Bounds on the charge gap of a C₉H₇ radical with one triangle and one pentagon in the Pariser–Parr–Pople model

The molecule is C₉H₇, with the SMILES [CH2]C1=CC(=C)C2=C1C2=C. Its nine carbons, numbered in that order, have one π orbital each, and the 10 bonds are 1–2–3–4–5, 6–7–8–9, 2–7, 4–6 and 6–8. The Hamiltonian is H = −t Σ hᵢⱼ + U Σ nᵢ↑nᵢ↓ + Σ Vᵢⱼ(nᵢ − 1)(nⱼ − 1), where hᵢⱼ = Σσ (c†ᵢσ cⱼσ + h.c.) hops along a bond. Here t = 2.4 eV and U = 8 eV. The geometry is idealized as flat, with bonds of 1.4 Å, regular rings and radial bonds from the rings. The last sum has each pair of atoms once. At r Å apart, Vᵢⱼ is the screened form U/(2√(1 + 0.6117r²)) rounded to 0.01 eV, which at the shortest distances gives 2.70 eV at 1.40 Å, 1.97 eV at 2.265 Å and 1.82 eV at 2.495 Å.

E(N) is the lowest energy of this finite lattice model with N π electrons and any spin. We bound Δ = E(10) + E(8) − 2E(9), the model's ionization energy less its electron affinity.

Bounds are rounded outwards (lower ones down, upper ones up). Differences and percentages come from the printed numbers.

The Hückel levels are −6.234, −3.583, −2.993, −0.682, 0, 1.068, 3.201, 4.325 and 4.898 eV, so nine free electrons leave an open shell, with one in the orbital at 0 eV. Atom by atom, the frontier orbital is (0.58, 0, −0.58, 0, 0.58, 0, 0, 0, 0) at 0 eV. The interaction alone is least for occupations such as 111111110, 111111111 and 211111111, with 8, 9 and 10 electrons.

energy | N = 8 | N = 9 | N = 10 | second difference
free electrons | −26.984 | −26.984 | −26.984 | 0.000
least interaction energy | 0 | 0 | 8 | 8
best determinant found (upper bounds) | −18.284 | −15.401 | −10.047 | 2.471
Lanczos vector (upper bounds) | −19.447 | −16.945 | −11.383 | 3.060

The Lanczos vectors have spins 1, 1/2 and 0. To prove Δ > 0, lower bounds on E(8) and E(10) must add up to more than 2×(−16.945) = −33.890 eV. For each N we minimize ⟨H⟩ over moments for which ⟨A†B⟩ is a positive semidefinite matrix and ⟨A†(Σnᵢ − N)⟩ = 0, averaging over the symmetry (1↔5, 2↔4, 6↔7), and verify the dual solution in interval arithmetic. For N = 9 every multiplet has a member with total Sᶻ = ½, so that is fixed too. Rung 0 draws A and B from 1, cᵢσ, nᵢ, nᵢ↑nᵢ↓, cᵢ↑cᵢ↓ and the spins Sᵢ, and each later rung adds a family, all together with adjoints, spin-rotated images and i ↔ j.

rung | added | most moments | seconds | E(8) ≥ | E(9) ≥ | E(10) ≥ | Δ ≥ | Δ ≤
0 | – | 282 | 0.3 | −26.896 | −26.448 | −19.098 | −12.104 | 22.066
1 | nᵢ↓cᵢ↑ on the 9 atoms | 402 | 0.4 | −21.888 | −19.303 | −13.607 | −1.605 | 7.776
2 | c†c and cc on all 36 pairs (the D, Q and G conditions) | 2844 | 53 | −20.018 | −17.436 | −11.887 | 1.985 | 4.042
3 | Sᶻᵢcⱼ↑ + S⁻ᵢcⱼ↓ on the 10 bonds | 3153 | 65 | −19.922 | −17.333 | −11.810 | 2.158 | 3.836
4 | nᵢcⱼ↑ on the 10 bonds | 3729 | 79 | −19.876 | −17.296 | −11.773 | 2.241 | 3.762

Rung 2 is the first to prove Δ > 0. By the last, nine electrons are favoured over both 8 and 10 for every chemical potential between −16.945 + 19.876 = 2.931 and −11.773 + 16.945 = 5.172 eV. The last brackets on the three energies are 0.429, 0.351 and 0.390 eV wide, which makes that on Δ 1.521 eV wide, or 50% of the trial states' |Δ|.

Rung 2 gives these bounds when it is told less about the sector.

rung 2 with | E(8) ≥ | E(9) ≥ | E(10) ≥ | Δ ≥ | Δ ≤
no condition on Sᶻ | −20.018 | −17.538 | −11.887 | 1.985 | 4.246
only ⟨Σnᵢ⟩ = N | −20.022 | −17.539 | −11.890 | 1.978 | 4.248

These are some of the last rung's uncertified moments, with the symmetry-averaged trial states' in brackets.

moment | N = 8 | N = 9 | N = 10
⟨n₁⟩ | 0.880 (0.884) | 0.980 (0.961) | 1.130 (1.133)
⟨n₂⟩ | 0.977 (0.996) | 1.012 (1.002) | 1.108 (1.108)
⟨n₃⟩ | 0.927 (0.972) | 1.012 (1.019) | 1.204 (1.242)
⟨n₆⟩ | 0.811 (0.784) | 0.948 (0.945) | 1.036 (1.016)
⟨n₈⟩ | 0.842 (0.816) | 1.000 (1.017) | 1.016 (1.008)
⟨n₉⟩ | 0.896 (0.884) | 1.109 (1.147) | 1.234 (1.236)
Σ⟨nᵢ↑nᵢ↓⟩ | 0.900 (0.998) | 1.290 (1.397) | 1.958 (2.080)

For the plain Hubbard model on the same graph, in units of t, rung 2 gives:

model | E(8) | E(9) | E(10) | Δ ≥ | trial Δ | Δ ≤
Hubbard, U = 1t | [−9.559, −9.498] | [−9.217, −9.183] | [−8.601, −8.568] | 0.206 | 0.300 | 0.368
Hubbard, U = 2t | [−8.486, −8.314] | [−7.638, −7.485] | [−6.404, −6.263] | 0.080 | 0.393 | 0.699
Hubbard, U = 4t | [−7.071, −6.650] | [−5.577, −5.107] | [−2.956, −2.511] | 0.187 | 1.053 | 1.993